# A lower bound that keeps the on-site repulsion, by freezing one spin at a time: 7 electrons in 6 orbitals of H₃C···F···SCH₃ with F 1.43 Å from C2 and 2.82 Å from S

The reacting complex H₃C···F···SCH₃, with F 1.43 Å from C2 and 2.82 Å from S, in a straight line. Its heavy atoms lie in the xy plane. Bond lengths in Å: C7–H8 1.09. We keep 7 electrons in 6 atom-centred combinations of ROHF/6-31G orbitals of the doublet, and freeze the other 36. They are 1 = sp(F→C2), 2 = sp(C2→F), 3 = sp(C7→H8), 4 = s(H8), 5 = pz(S), 6 = p(S). Only the Coulomb integrals (pp|qq) and the larger exchange integrals (pq|pq) are kept, and the mean field of the others is included in h.

H = Σ h_pq E_pq + ½ Σ (pq|rs) (E_pq E_rs − δ_qr E_ps), where E_pq = a†_p↑ a_q↑ + a†_p↓ a_q↓. It is defined by these rounded integrals, in units of 10 millihartree, with h_pq = h_qp and (pq|rs) = (qp|rs) = (rs|pq). Any others are zero.
h11 = −249, h22 = −158, h33 = −202, h44 = −173, h55 = −201, h66 = −203, h12 = −41, h16 = −4, h26 = 1, h34 = −40, h35 = 6, h36 = 4, h45 = −1
(11|11) = 112, (11|22) = 51, (11|33) = 15, (11|44) = 14, (11|55) = 17, (11|66) = 19, (22|22) = 71, (22|33) = 12, (22|44) = 12, (22|55) = 13, (22|66) = 14, (33|33) = 79, (33|44) = 49, (33|55) = 25, (33|66) = 25, (44|44) = 82, (44|55) = 20, (44|66) = 20, (55|55) = 47, (55|66) = 42, (66|66) = 48
(56|56) = 3

Proved bounds are rounded outwards, gaps and percentages come from the printed bounds, and a number after “at most” is rounded up. Means, estimates and other approximate numbers below are rounded one at a time, so a list of them can miss its exact total in the last digit, and one that shows as zero may just be small.

The aim is to bound the lowest energy E of 7 electrons from below, by an argument whose matrices have only one row for each orbital. Write n1 = E_11, T12 = E_12 + E_21 and so on, and |A|² = A†A.

## A trial state

For an upper bound use a Gutzwiller state ψ. Start from the determinant with these molecular orbitals, given as unnormalized combinations of orbitals 1 to 6:
two electrons in each of (50, 31, 0, 0, 0, 2), (0, 0, 50, 49, 0, −4) and (0, 0, −2, 2, 50, −1)
one up electron in (0, −3, 1, 3, 1, 50)
Expand it in occupations of the original orbitals, and multiply each term by g_p for every doubly occupied p, with g = (0.8, 0.8, 0.95, 0.75, 0.9, 0.9).
Summing exactly over its 225 determinants gives, for the occupations and the main hops,
⟨n1⟩ ≈ 1.36, ⟨n2⟩ ≈ 0.64, ⟨n3⟩ ≈ 1.12, ⟨n4⟩ ≈ 0.89, ⟨n5⟩ ≈ 1.99, ⟨n6⟩ ≈ 1.00, ⟨T12⟩ ≈ 1.82, ⟨T34⟩ ≈ 1.95, ⟨T35⟩ ≈ −0.16, ⟨T56⟩ ≈ −0.04
The one-electron part of H has the mean −1577.8988 and the repulsion 558.0983, both rounded up, so E ≤ −1019.80.

## Dropping the fluctuations

Measure the charges from round values near their means, δn = n − (1.4, 0.6, 1.1, 0.9, 2, 1), and let W = ½ Σ (pp|qq) δn_p δn_q, summed over all p and q. Each exchange integral contributes ½ (pq|pq)(T_pq² − n_p − n_q) to H. Centre its square in the same way, and let
X = 1.5 T56²
Then
H − W − X = −786.735 − 35.5 n1 − 15.5 n2 − 7.3 n3 + 0.5 n4 − 12.9 n5 − 16 n6 − 41 T12 − 4 T16 + T26 − 40 T34 + 6 T35 + 4 T36 − T45
Call the matrix of this one-electron operator F. Its eigenvalues, rounded down and checked exactly, are −67.83, −44.36, −16.03, −12.9, 17.02 and 37.38. The Coulomb matrix (pp|qq) is positive definite, so dropping W and X and filling the lowest levels gives Onsager's bound, E ≥ −786.735 − 2·67.83 − 2·44.36 − 2·16.03 − 12.9 = −1056.075.

That is about 36.28 below the upper bound, and ⟨W⟩ in ψ accounts for 27.93 of it, because hopping keeps the charges fluctuating:
⟨δn1²⟩ ≈ 0.36, ⟨δn2²⟩ ≈ 0.36, ⟨δn3²⟩ ≈ 0.41, ⟨δn4²⟩ ≈ 0.41, ⟨δn5²⟩ ≈ 0.01, ⟨δn6²⟩ ≈ 0.01

## How much on-site repulsion can be kept

The next argument can handle on-site terms ½ u_p δn_p², so take as much of them out of W as leaves the rest a sum of squares. Then Σ u_p c_p² can't exceed Σ (pp|qq) c_p c_q for any charges c that add up to zero. The tightest limits from moving one charge between two orbitals, along with the tightest for each orbital, are
u1 + u2 ≤ 81, u3 + u4 ≤ 63, u3 + u5 ≤ 76, u3 + u6 ≤ 77, u5 + u6 ≤ 11
Each unit of u_p gains about ½ ⟨δn_p²⟩, and the estimates here use unrounded values. Equal values can go up to about 5.5, for an estimated gain of 4.3. By this estimate, it is better to spend where the fluctuation is largest for its coefficient in these limits. Within the limits from every possible c, we maximize a weighted sum of the √(u_p + ū), where ū is the limit for equal values. We try weighting by the fluctuations, and then by how fast each u_p raises the next argument's bound, and keep the u with the higher bound. Tuning numerically gives
u = (51, 27, 29, 32, 0, 9), with an estimated gain of 26.6.
With these values, the rest of W is smallest on a pattern of charges near c = (0, 0, 1, −1, 1, −1), which gives the limit u3 + u4 + u5 + u6 ≤ 74.
The δn add up to zero, so eliminate δn6 from W′ = W − ½ Σ u_p δn_p² and complete the square in each of the others in turn. The weights are about 31, 1.3, 17, 0.48 and 0.60, all positive, so W′ ≥ 0, and dropping it leaves a Hubbard model.

## Freezing one spin at a time

Let z_p = n_p − 1 and s_pσ = 2 a†_pσ a_pσ − 1, which is ±1. Then ½ u_p z_p² = Δ_p (1 + s_p↑ s_p↓), with Δ = u/4. Following Langer and Mattis, give half of this interaction to each spin. The up electrons then move in a potential ±Δ_p that the down electrons set:
K↑ = Σ M_pq (a†_p↑ a_q↑ − ½ δ_pq), with M_pq = f_pq + δ_pq Δ_p s_p↓,
and likewise for K↓. Off the diagonal, f = F. On it, f_pp = F_pp − u_p z̄_p − μ − v_p, where z̄ = z − δn is roughly the mean of z, and μ is a chemical potential, which is tuned, and usually puts zero between the filled and empty eigenvalues of f, or near a half-filled one. The terms v_p z_p are held back to cancel ones that the squares will produce, so v is adjusted to match those, both before and after the squares are rounded. Take
Δ = (12.75, 6.75, 7.25, 8, 0, 2.25)
z̄ = (0.4, −0.4, 0.1, −0.1, 1, 0)
μ = −12
v = (−5.6, 3.1, −0.9, 1.6, 0, −1.5)
Then f has the diagonal (−38.3, 4.2, 2.7, 14.1, −0.9, −2.5). The constant gains tr F + Σ Δ + ½ Σ u z̄² + μ Σ z, and becomes −786.735 − 86.7 + 37 + 6.545 − 12 = −841.89. So
H ≥ K↑ + K↓ − 841.89 − 5.6 z1 + 3.1 z2 − 0.9 z3 + 1.6 z4 − 1.5 z6

For two vectors χ and φ, let C = Σ χ_p a_p↑ and B = Σ (Mφ)_p a_p↑. The s_p↓ commute with every a_q↑, so B†B + BB† is just |Mφ|², and the terms with six fermion operators cancel between these two squares:
|wC + B|² + |wC† − B†|² = w² |χ|² + |Mφ|² + w ([C†, B] + [B†, C])
If the χ and φ run over dual bases, the commutators add up to 4K↑. Since s² = 1, |Mφ|² = φ·Qφ + 2 Σ Δ_p φ_p (fφ)_p s_p↓, where Q = f² + Δ². So, dividing by 4w and adding the two spins,
K↑ + K↓ ≥ −Σ (w |χ|² + φ·Qφ/w)/2 − Σ r_p z_p, with r_p = Δ_p Σ φ_p (fφ)_p/w,
where the unlabelled sums run over the basis, and each member has its own w > 0. Call the first sum the cost. The lower triangle of Q, rounded, is
1: 3326
2: 1394, 1745
3: −16, 4, 1712
4: 0, 0, −678, 1864
5: 0, 0, 51, −253, 38
6: 122, 166, 1, −160, 24, 44

## Choosing the basis

The simplest choice makes χ = φ each orbital in turn, with w = √Q_pp. The cost is then about 57.7 + 41.8 + 41.4 + 43.2 + 6.1 + 6.7 = 196.9, which would give about −1038.8 if the terms in z still cancelled. That wastes the off-diagonal part of Q. Replacing the basis vector φ⁽ᵏ⁾ by φ⁽ᵏ⁾ − x φ⁽ʲ⁾, and χ⁽ʲ⁾ by χ⁽ʲ⁾ + x χ⁽ᵏ⁾, keeps the bases dual. To second order it is best at x = Q_jk/(w_j (w_j + w_k)), where it gains Q_jk²/(2 w_j w_k (w_j + w_k)). These are the pairs with a Q_jk that is not rounded to zero, or the twelve largest if there are more, worked out from the unrounded Q.

| j, k | x | estimated gain |
| --- | --- | --- |
| 1, 2 | 0.24 | 4.06 |
| 1, 3 | 0.00 | 0.00 |
| 1, 6 | 0.03 | 0.30 |
| 2, 3 | 0.00 | 0.00 |
| 2, 6 | 0.08 | 1.02 |
| 3, 4 | −0.19 | 1.52 |
| 3, 5 | 0.03 | 0.11 |
| 3, 6 | 0.00 | 0.00 |
| 4, 5 | −0.12 | 2.45 |
| 4, 6 | −0.07 | 0.89 |
| 5, 6 | 0.30 | 0.55 |

No basis can bring the cost below the trace of √Q, which is about 183.6. That is reached when Σ w χχᵀ = √Q, so take the χ from completing squares in √Q, which to first order gives the x above. We choose the basis before the last adjustment of v, and so with a Q slightly different from the one shown. The dual vectors φ form a triangular matrix. Round it to one decimal, move entries below its diagonal by 0.1 where that lowers the cost, and drop those that gain almost nothing. The χ are then the exact duals of the φ, and are shown rounded. Each w is near √(φ·Qφ/|χ|²), and each cost (w |χ|² + φ·Qφ/w)/2 is rounded up.

| φ | χ | φ·Qφ | w | cost |
| --- | --- | --- | --- | --- |
| (1, 0, 0, 0, 0, 0) | (1, 0.3, 0, 0, 0, 0.03) | 3326.5 | 55 | 60.25 |
| (−0.3, 1, 0, 0, 0, 0) | (0, 1, 0, 0, 0, 0.1) | 1208 | 35 | 34.94 |
| (0, 0, 1, 0, 0, 0) | (0, 0, 1, −0.2, 0.02, 0.02) | 1712 | 41 | 42.22 |
| (0, 0, 0.2, 1, 0, 0) | (0, 0, 0, 1, −0.1, −0.1) | 1661 | 40 | 41.17 |
| (0, 0, 0, 0.1, 1, 0) | (0, 0, 0, 0, 1, 0) | 5.81 | 2.4 | 2.42 |
| (0, −0.1, 0, 0.1, 0, 1) | (0, 0, 0, 0, 0, 1) | 15.26 | 3.9 | 3.91 |

They give r ≈ (−5.654, 3.082, −0.953, 1.646, 0.000, −1.500). Since |z_p| ≤ 1, what is left of Σ (v_p − r_p) z_p is at least −0.18. Hence
E ≥ −841.89 − 60.25 − 34.94 − 42.22 − 41.17 − 2.42 − 3.91 − 0.18 = −1026.98
which closes 80% of the gap between Onsager's bound and the upper bound.

## Where the slack is

The lower bound is at most 7.18 below the upper bound. Evaluating each nonnegative part in ψ shows where that slack lies.

| part | slack |
| --- | --- |
| W′, the repulsion that was dropped | 1.29 |
| X, the exchange squares | 1.50 |
| the squares of the first row | 0.75 |
| the squares of the second row | 0.13 |
| the squares of the third row | 0.19 |
| the squares of the fourth row | 0.14 |
| the squares of the fifth row | 1.27 |
| the squares of the sixth row | 1.66 |
| rounding, and the leftover terms in z | 0.25 |

## Result

So −1026.98 ≤ E ≤ −1019.80 is proved for this Hamiltonian. The window is 7.18 wide (about 72 millihartree). Diagonalizing in floating point gives E ≈ −1019.85, which isn't part of the proof.

# The same method for 7 electrons in 6 orbitals of H₃C···F···SCH₃ with F 1.74 Å from C2 and 2.03 Å from S

The reacting complex H₃C···F···SCH₃, with F 1.74 Å from C2 and 2.03 Å from S, in a straight line. Its heavy atoms lie in the xy plane. Bond lengths in Å: C7–H8 1.09. We keep 7 electrons in 6 atom-centred combinations of ROHF/6-31G orbitals of the doublet, and freeze the other 36. They are 1 = p(F→C2), 2 = sp(C2→F), 3 = sp(C7→H8), 4 = s(H8), 5 = pz(S), 6 = p(S). Only the Coulomb integrals (pp|qq) and the larger exchange integrals (pq|pq) are kept, and the mean field of the others is included in h.

H = Σ h_pq E_pq + ½ Σ (pq|rs) (E_pq E_rs − δ_qr E_ps), where E_pq = a†_p↑ a_q↑ + a†_p↓ a_q↓. It is defined by these rounded integrals, in units of 10 millihartree, with h_pq = h_qp and (pq|rs) = (qp|rs) = (rs|pq). Any others are zero.
h11 = −249, h22 = −151, h33 = −206, h44 = −177, h55 = −209, h66 = −213, h12 = −20, h16 = −13, h26 = 1, h34 = −40, h35 = 6, h36 = 4, h45 = −1, h46 = −1
(11|11) = 99, (11|22) = 40, (11|33) = 18, (11|44) = 17, (11|55) = 24, (11|66) = 28, (22|22) = 67, (22|33) = 13, (22|44) = 13, (22|55) = 15, (22|66) = 16, (33|33) = 79, (33|44) = 49, (33|55) = 25, (33|66) = 25, (44|44) = 82, (44|55) = 20, (44|66) = 20, (55|55) = 47, (55|66) = 43, (66|66) = 49
(56|56) = 3

The aim is to bound the lowest energy E of 7 electrons from below, by an argument whose matrices have only one row for each orbital.

## A trial state

For an upper bound use a Gutzwiller state ψ. Start from the determinant with these molecular orbitals, given as unnormalized combinations of orbitals 1 to 6:
two electrons in each of (50, 29, 0, 1, 0, 20), (0, 1, 50, 49, 0, −4) and (0, 0, −2, 3, 50, 1)
one up electron in (−7, −23, 1, 4, −1, 50)
Expand it in occupations of the original orbitals, and multiply each term by g_p for every doubly occupied p, with g = (0.8, 0.55, 0.95, 0.75, 0.9, 0.45).
Summing exactly over its 300 determinants gives, for the occupations and the main hops,
⟨n1⟩ ≈ 1.38, ⟨n2⟩ ≈ 0.65, ⟨n3⟩ ≈ 1.12, ⟨n4⟩ ≈ 0.89, ⟨n5⟩ ≈ 1.99, ⟨n6⟩ ≈ 0.97, ⟨T12⟩ ≈ 1.63, ⟨T16⟩ ≈ 0.62, ⟨T34⟩ ≈ 1.95, ⟨T35⟩ ≈ −0.19, ⟨T56⟩ ≈ 0.02
The one-electron part of H has the mean −1573.072 and the repulsion 592.931, both rounded up, so E ≤ −980.14.

## Dropping the fluctuations

Measure the charges from round values near their means, δn = n − (1.4, 0.6, 1.1, 0.9, 2, 1), and let W = ½ Σ (pp|qq) δn_p δn_q, summed over all p and q. Each exchange integral contributes ½ (pq|pq)(T_pq² − n_p − n_q) to H. Centre its square in the same way, and let
X = 1.5 T56²
Then
H − W − X = −811.935 − 24.8 n1 − 16.3 n2 − 6.5 n3 + 1.3 n4 − 8.9 n5 − 9.7 n6 − 20 T12 − 13 T16 + T26 − 40 T34 + 6 T35 + 4 T36 − T45 − T46
Its eigenvalues, rounded down and checked exactly, are −44.26, −42.89, −12.86, −8.97, 5.72 and 38.33. The Coulomb matrix (pp|qq) is positive definite, so dropping W and X and filling the lowest levels gives Onsager's bound, E ≥ −811.935 − 2·44.26 − 2·42.89 − 2·12.86 − 8.97 = −1020.925.

That is about 40.79 below the upper bound, and ⟨W⟩ in ψ accounts for 28.73 of it, because hopping keeps the charges fluctuating:
⟨δn1²⟩ ≈ 0.32, ⟨δn2²⟩ ≈ 0.31, ⟨δn3²⟩ ≈ 0.41, ⟨δn4²⟩ ≈ 0.41, ⟨δn5²⟩ ≈ 0.01, ⟨δn6²⟩ ≈ 0.09

## How much on-site repulsion can be kept

The next argument can handle on-site terms ½ u_p δn_p², so take as much of them out of W as leaves the rest a sum of squares. Then Σ u_p c_p² can't exceed Σ (pp|qq) c_p c_q for any charges c that add up to zero. The tightest limits from moving one charge between two orbitals, along with the tightest for each orbital, are
u1 + u2 ≤ 86, u2 + u5 ≤ 84, u3 + u4 ≤ 63, u3 + u5 ≤ 76, u3 + u6 ≤ 78, u5 + u6 ≤ 10
Equal values can go up to about 4.9, for an estimated gain of 3.8. Tuning numerically gives
u = (46, 35, 30, 31, 0, 5), with an estimated gain of 25.5.
The δn add up to zero, so eliminate δn6 from W′ = W − ½ Σ u_p δn_p² and complete the square in each of the others in turn. The weights are about 21, 2.5, 15, 0.58 and 1.4, all positive, so W′ ≥ 0, and dropping it leaves a Hubbard model.

## Freezing one spin at a time

Take
Δ = (11.5, 8.75, 7.5, 7.75, 0, 1.25)
z̄ = (0.4, −0.4, 0.1, −0.1, 1, 0)
μ = −8
v = (−6.3, 2.5, −0.9, 1.4, 0, −0.2)
Then f has the diagonal (−28.9, 3.2, −0.6, 11, −0.9, −1.5). The constant gains tr F + Σ Δ + ½ Σ u z̄² + μ Σ z, and becomes −811.935 − 64.9 + 36.75 + 6.785 − 8 = −841.3. So
H ≥ K↑ + K↓ − 841.3 − 6.3 z1 + 2.5 z2 − 0.9 z3 + 1.4 z4 − 0.2 z6

The lower triangle of Q, rounded, is
1: 1536
2: 501, 488
3: −52, 4, 1709
4: 13, −1, −426, 1783
5: 0, 0, 31, −250, 38
6: 375, 262, 32, −170, 25, 191

## Choosing the basis

The simplest choice makes χ = φ each orbital in turn, with w = √Q_pp. The cost is then about 39.2 + 22.1 + 41.3 + 42.2 + 6.1 + 13.8 = 164.7, which would give about −1006.0 if the terms in z still cancelled. That wastes the off-diagonal part of Q. These are the pairs with a Q_jk that is not rounded to zero, or the twelve largest if there are more, worked out from the unrounded Q.

| j, k | x | estimated gain |
| --- | --- | --- |
| 1, 2 | 0.21 | 2.37 |
| 1, 3 | −0.02 | 0.01 |
| 1, 4 | 0.00 | 0.00 |
| 1, 6 | 0.18 | 2.45 |
| 2, 3 | 0.00 | 0.00 |
| 2, 6 | 0.33 | 3.13 |
| 3, 4 | −0.12 | 0.62 |
| 3, 5 | 0.02 | 0.04 |
| 3, 6 | 0.01 | 0.02 |
| 4, 5 | −0.12 | 2.49 |
| 4, 6 | −0.07 | 0.44 |
| 5, 6 | 0.20 | 0.18 |

No basis can bring the cost below the trace of √Q, which is about 150.4. That is reached when Σ w χχᵀ = √Q, so take the χ from completing squares in √Q, which to first order gives the x above.

| φ | χ | φ·Qφ | w | cost |
| --- | --- | --- | --- | --- |
| (1, 0, 0, 0, 0, 0) | (1, 0.2, 0, 0, 0, 0.18) | 1536.5 | 38 | 40.6 |
| (−0.2, 1, 0, 0, 0, 0) | (0, 1, 0, 0, 0, 0.4) | 349 | 17 | 20.13 |
| (0, 0, 1, 0, 0, 0) | (0, 0, 1, −0.1, 0.01, 0.01) | 1708.6 | 41 | 41.55 |
| (0, 0, 0.1, 1, 0, 0) | (0, 0, 0, 1, −0.1, −0.1) | 1715 | 41 | 41.83 |
| (0, 0, 0, 0.1, 1, 0) | (0, 0, 0, 0, 1, 0) | 5.62 | 2.4 | 2.38 |
| (−0.1, −0.4, 0, 0.1, 0, 1) | (0, 0, 0, 0, 0, 1) | 23.7 | 4.9 | 4.87 |

They give r ≈ (−6.33, 2.48, −0.84, 1.37, 0.00, −0.18). Since |z_p| ≤ 1, what is left of Σ (v_p − r_p) z_p is at least −0.16. Hence
E ≥ −841.3 − 40.6 − 20.13 − 41.55 − 41.83 − 2.38 − 4.87 − 0.16 = −992.82
which closes 69% of the gap between Onsager's bound and the upper bound.

## Where the slack is

The lower bound is at most 12.68 below the upper bound.

| part | slack |
| --- | --- |
| W′, the repulsion that was dropped | 3.21 |
| X, the exchange squares | 1.54 |
| the squares of the first row | 2.19 |
| the squares of the second row | 0.88 |
| the squares of the third row | 0.14 |
| the squares of the fourth row | 0.12 |
| the squares of the fifth row | 1.19 |
| the squares of the sixth row | 3.21 |
| rounding, and the leftover terms in z | 0.20 |

## Result

So −992.82 ≤ E ≤ −980.14 is proved for this Hamiltonian. The window is 12.68 wide (about 127 millihartree). Diagonalizing in floating point gives E ≈ −980.24, which isn't part of the proof.

# The same method for 7 electrons in 6 orbitals of H₃C···F···SCH₃ with F 2.53 Å from C2 and 1.72 Å from S

The reacting complex H₃C···F···SCH₃, with F 2.53 Å from C2 and 1.72 Å from S, in a straight line. Bond lengths in Å: C7–H8 1.09. We keep 7 electrons in 6 atom-centred combinations of ROHF/6-31G orbitals of the doublet, and freeze the other 36. They are 1 = sp(F→S), 2 = p(S→F), 3 = sp(C7→H8), 4 = s(H8), 5 = pz(S), 6 = sp(C2). Only the Coulomb integrals (pp|qq) and the larger exchange integrals (pq|pq) are kept, and the mean field of the others is included in h.

H = Σ h_pq E_pq + ½ Σ (pq|rs) (E_pq E_rs − δ_qr E_ps), where E_pq = a†_p↑ a_q↑ + a†_p↓ a_q↓. It is defined by these rounded integrals, in units of 10 millihartree, with h_pq = h_qp and (pq|rs) = (qp|rs) = (rs|pq). Any others are zero.
h11 = −278, h22 = −231, h33 = −210, h44 = −179, h55 = −217, h66 = −131, h12 = −28, h16 = 5, h23 = −3, h26 = −1, h34 = −40, h35 = 6, h45 = −1
(11|11) = 102, (11|22) = 40, (11|33) = 21, (11|44) = 19, (11|55) = 30, (11|66) = 23, (22|22) = 52, (22|33) = 26, (22|44) = 20, (22|55) = 44, (22|66) = 14, (33|33) = 79, (33|44) = 49, (33|55) = 25, (33|66) = 12, (44|44) = 83, (44|55) = 20, (44|66) = 12, (55|55) = 49, (55|66) = 13, (66|66) = 61
(25|25) = 3

The aim is to bound the lowest energy E of 7 electrons from below, by an argument whose matrices have only one row for each orbital.

## A trial state

For an upper bound use a Gutzwiller state ψ. Start from the determinant with these molecular orbitals, given as unnormalized combinations of orbitals 1 to 6:
two electrons in each of (20, 11, 0, 0, 0, −1), (0, 1, 20, 19, 0, 0) and (0, 0, −1, 1, 20, 0)
one up electron in (0, 1, 0, 0, 0, 10)
Expand it in occupations of the original orbitals, and multiply each term by g_p for every doubly occupied p, with g = (0.75, 0.8, 0.95, 0.75, 0.95, 0.7).
Summing exactly over its 180 determinants gives, for the occupations and the main hops,
⟨n1⟩ ≈ 1.41, ⟨n2⟩ ≈ 0.60, ⟨n3⟩ ≈ 1.14, ⟨n4⟩ ≈ 0.86, ⟨n5⟩ ≈ 1.99, ⟨n6⟩ ≈ 1.00, ⟨T12⟩ ≈ 1.77, ⟨T16⟩ ≈ −0.14, ⟨T25⟩ ≈ 0.00, ⟨T34⟩ ≈ 1.94, ⟨T35⟩ ≈ −0.18
The one-electron part of H has the mean −1616.605 and the repulsion 582.634, both rounded up, so E ≤ −1033.97.

## Dropping the fluctuations

Measure the charges from round values near their means, δn = n − (1.4, 0.6, 1.1, 0.9, 2, 1), and let W = ½ Σ (pp|qq) δn_p δn_q, summed over all p and q. Each exchange integral contributes ½ (pq|pq)(T_pq² − n_p − n_q) to H. Centre its square in the same way, and let
X = 1.5 T25²
Then
H − W − X = −803.98 − 39 n1 − 22.7 n2 − 11.5 n3 − 1.3 n4 − 18.1 n5 − 9.9 n6 − 28 T12 + 5 T16 − 3 T23 − T26 − 40 T34 + 6 T35 − T45
Its eigenvalues, rounded down and checked exactly, are −60.4, −47.18, −18.02, −11.18, −0.18 and 34.43. The Coulomb matrix (pp|qq) is positive definite, so dropping W and X and filling the lowest levels gives Onsager's bound, E ≥ −803.98 − 2·60.4 − 2·47.18 − 2·18.02 − 11.18 = −1066.36.

That is about 32.39 below the upper bound, and ⟨W⟩ in ψ accounts for 26.26 of it, because hopping keeps the charges fluctuating:
⟨δn1²⟩ ≈ 0.34, ⟨δn2²⟩ ≈ 0.34, ⟨δn3²⟩ ≈ 0.41, ⟨δn4²⟩ ≈ 0.41, ⟨δn5²⟩ ≈ 0.01, ⟨δn6²⟩ ≈ 0.01

## How much on-site repulsion can be kept

The next argument can handle on-site terms ½ u_p δn_p², so take as much of them out of W as leaves the rest a sum of squares. Then Σ u_p c_p² can't exceed Σ (pp|qq) c_p c_q for any charges c that add up to zero. The tightest limits from moving one charge between two orbitals, along with the tightest for each orbital, are
u1 + u2 ≤ 74, u2 + u3 ≤ 79, u2 + u5 ≤ 13, u3 + u4 ≤ 64, u3 + u5 ≤ 78, u5 + u6 ≤ 84
Equal values can go up to about 5.9, for an estimated gain of 4.5. Tuning numerically gives
u = (57, 3, 27, 33, 0, 12), with an estimated gain of 22.6.
With these values, the rest of W is smallest on a pattern of charges near c = (−1, 2, −2, 2, −1, 0), which gives the limit u1 + 4 u2 + 4 u3 + 4 u4 + u5 ≤ 319.
The δn add up to zero, so eliminate δn6 from W′ = W − ½ Σ u_p δn_p² and complete the square in each of the others in turn. The weights are about 24, 6.8, 21, 1.4 and 2.1, all positive, so W′ ≥ 0, and dropping it leaves a Hubbard model.

## Freezing one spin at a time

Take
Δ = (14.25, 0.75, 6.75, 8.25, 0, 3)
z̄ = (0.4, −0.4, 0.1, −0.1, 1, 0)
μ = −13
v = (−7.1, 0.1, −1.3, 1.2, 0, 1.2)
Then f has the diagonal (−41.7, −8.6, 0.1, 13.8, −5.1, 1.9). The constant gains tr F + Σ Δ + ½ Σ u z̄² + μ Σ z, and becomes −803.98 − 102.5 + 33 + 5.1 − 13 = −881.38. So
H ≥ K↑ + K↓ − 881.38 − 7.1 z1 + 0.1 z2 − 1.3 z3 + 1.2 z4 + 1.2 z6

The lower triangle of Q, rounded, is
1: 2751
2: 1403, 869
3: 84, 26, 1691
4: 0, 120, −562, 1860
5: 0, −18, 10, −249, 63
6: −171, −133, 3, 0, 0, 39

## Choosing the basis

The simplest choice makes χ = φ each orbital in turn, with w = √Q_pp. The cost is then about 52.4 + 29.5 + 41.1 + 43.1 + 7.9 + 6.2 = 180.2, which would give about −1061.6 if the terms in z still cancelled. That wastes the off-diagonal part of Q. These are the pairs with a Q_jk that is not rounded to zero, or the twelve largest if there are more, worked out from the unrounded Q.

| j, k | x | estimated gain |
| --- | --- | --- |
| 1, 2 | 0.33 | 7.78 |
| 1, 3 | 0.02 | 0.02 |
| 1, 6 | −0.06 | 0.76 |
| 2, 3 | 0.01 | 0.00 |
| 2, 4 | 0.06 | 0.08 |
| 2, 5 | −0.02 | 0.02 |
| 2, 6 | −0.13 | 1.36 |
| 3, 4 | −0.16 | 1.06 |
| 3, 5 | 0.00 | 0.00 |
| 3, 6 | 0.00 | 0.00 |
| 4, 5 | −0.11 | 1.77 |

No basis can bring the cost below the trace of √Q, which is about 162.8. That is reached when Σ w χχᵀ = √Q, so take the χ from completing squares in √Q, which to first order gives the x above.

| φ | χ | φ·Qφ | w | cost |
| --- | --- | --- | --- | --- |
| (1, 0, 0, 0, 0, 0) | (1, 0.4, 0, −0.02, 0.002, −0.04) | 2751 | 49 | 56.55 |
| (−0.4, 1, 0, 0, 0, 0) | (0, 1, 0, 0.2, −0.02, −0.1) | 185.95 | 13 | 13.98 |
| (0, 0, 1, 0, 0, 0) | (0, 0, 1, −0.2, 0.02, 0) | 1691 | 40 | 41.95 |
| (0.1, −0.2, 0.2, 1, 0, 0) | (0, 0, 0, 1, −0.1, 0) | 1662 | 41 | 40.98 |
| (0, 0, 0, 0.1, 1, 0) | (0, 0, 0, 0, 1, 0) | 31.9 | 5.6 | 5.65 |
| (0, 0.1, 0, 0, 0, 1) | (0, 0, 0, 0, 0, 1) | 20.64 | 4.5 | 4.55 |

They give r ≈ (−7.114, 0.125, −1.280, 1.223, 0.000, 1.200). Since |z_p| ≤ 1, what is left of Σ (v_p − r_p) z_p is at least −0.09. Hence
E ≥ −881.38 − 56.55 − 13.98 − 41.95 − 40.98 − 5.65 − 4.55 − 0.09 = −1045.13
which closes 66% of the gap between Onsager's bound and the upper bound.

## Where the slack is

The lower bound is at most 11.16 below the upper bound.

| part | slack |
| --- | --- |
| W′, the repulsion that was dropped | 3.69 |
| X, the exchange squares | 2.10 |
| the squares of the first row | 1.81 |
| the squares of the second row | 1.41 |
| the squares of the third row | 0.15 |
| the squares of the fourth row | 0.18 |
| the squares of the fifth row | 0.33 |
| the squares of the sixth row | 1.34 |
| rounding, and the leftover terms in z | 0.15 |

## Result

So −1045.13 ≤ E ≤ −1033.97 is proved for this Hamiltonian. The window is 11.16 wide (about 112 millihartree). Diagonalizing in floating point gives E ≈ −1034.14, which isn't part of the proof.